Inner projections for two electrons on a ring

Two spin-polarized electrons on a ring have H = ½(p₁² + p₂²) + V, with V = 0.8/r along the chord r, for unit radius. For a radius of 0.8 bohr the energy is E/0.64 hartree. E is the lowest level with total angular momentum 1.

Bounds are rounded outwards (lower ones down, upper ones up). Gaps come from the printed numbers.

Write the state as f(r) times the free state with momenta 0 and 1. On f, H = 1/2 + K + V, and means ⟨…⟩ have the weight r²/(4 − r²)^(1/2) on [0, 2]. Here Krᵏ = ¼k(k + 2) rᵏ − k(k + 1) rᵏ⁻², so Kr = −2/r + (3/4)r and Kr² = −6 + 2r². Its levels are 0, 2, 6, … ⟨Krᵏ⟩ = 0 and ⟨r⟩ = μ = (16/3)/π ≈ 1.697653 give ⟨r⁻¹⟩ = (3/8)μ, ⟨r²⟩ = 3, ⟨r³⟩ = (16/5)μ, ⟨r⁴⟩ = 10 and ⟨r⁵⟩ = (384/35)μ.

Schwarz's inequality gives V ≥ |g⟩⟨g|/⟨g²/V⟩ for any g. Choosing g = (K − ε)f makes this weaker repulsion solvable: it lifts as many of K's levels above ε as the quadratic form G = ⟨fg⟩ + ⟨g²/V⟩ has negative directions. Try f = 1 + (2/5)r, with Kf = −(4/5)/r + (3/10)r and 1/V = r/0.8:
⟨f²⟩ = ⟨1 + (4/5)r + (4/25)r²⟩ = 1 + (4/5)μ + 12/25 = 37/25 + (4/5)μ
⟨f Kf⟩ = ⟨−(4/5)/r − 8/25 + (3/10)r + (3/25)r²⟩ = −(3/10)μ − 8/25 + (3/10)μ + 9/25 = 1/25
⟨rf²⟩ = ⟨r + (4/5)r² + (4/25)r³⟩ = μ + 12/5 + (64/125)μ = 12/5 + (189/125)μ
⟨rf Kf⟩ = ⟨−4/5 − (8/25)r + (3/10)r² + (3/25)r³⟩ = −4/5 − (8/25)μ + 9/10 + (48/125)μ = 1/10 + (8/125)μ
⟨r(Kf)²⟩ = ⟨(16/25)/r − (12/25)r + (9/100)r³⟩ = (6/25)μ − (12/25)μ + (36/125)μ = (6/125)μ.
So G ≈ 0.14186 − 3.3597ε + 6.2086ε², negative from 0.046 to 0.495. Hence E − 1/2 ≥ 0.494. This f has the exact cusp, so (K + V)f = 8/25 + (3/10)r, with mean 0.49561 and variance 0.000433. Temple's bound with the free level 2 is 0.495.

At ε = 0.495, one level must be lifted:
f = 1 + 0.39r − 0.015r²
g = −0.78/r − 0.405 + 0.09945r − 0.022575r²
⟨fg⟩ ≈ ⟨−0.78/r − 0.7092 − 0.0468r + 0.022286r² − 0.010296r³ + 0.00033863r⁴⟩ ≈ −1.27090
⟨g²/V⟩ ≈ ⟨0.7605/r + 0.78975 + 0.011104r − 0.056672r² + 0.03522r³ − 0.0056127r⁴ + 0.00063704r⁵⟩ ≈ 1.26980.
G ≈ −0.00110 < 0, so E − 1/2 ≥ 0.495. Bazley's projection on 1, 2, 4, 8 and 16 of K's eigenfunctions gives 0.471, 0.4893, 0.4938, 0.49503 and 0.495327.

Building f from the first n of 1, r, r², …, with Rayleigh–Ritz in the same, encloses E − 1/2. Gaps are relative to V's shift of this level, about 0.495.
n | lower | upper | gap | time
2 | 0.49532 | 0.49544 | 0.024% | 9 ms
3 | 0.4954215 | 0.4954234 | 0.00038% | 10 ms
4 | 0.495423186 | 0.495423231 | 9.1×10⁻⁶% | 10 ms
So 0.995423186 ≤ E ≤ 0.995423231.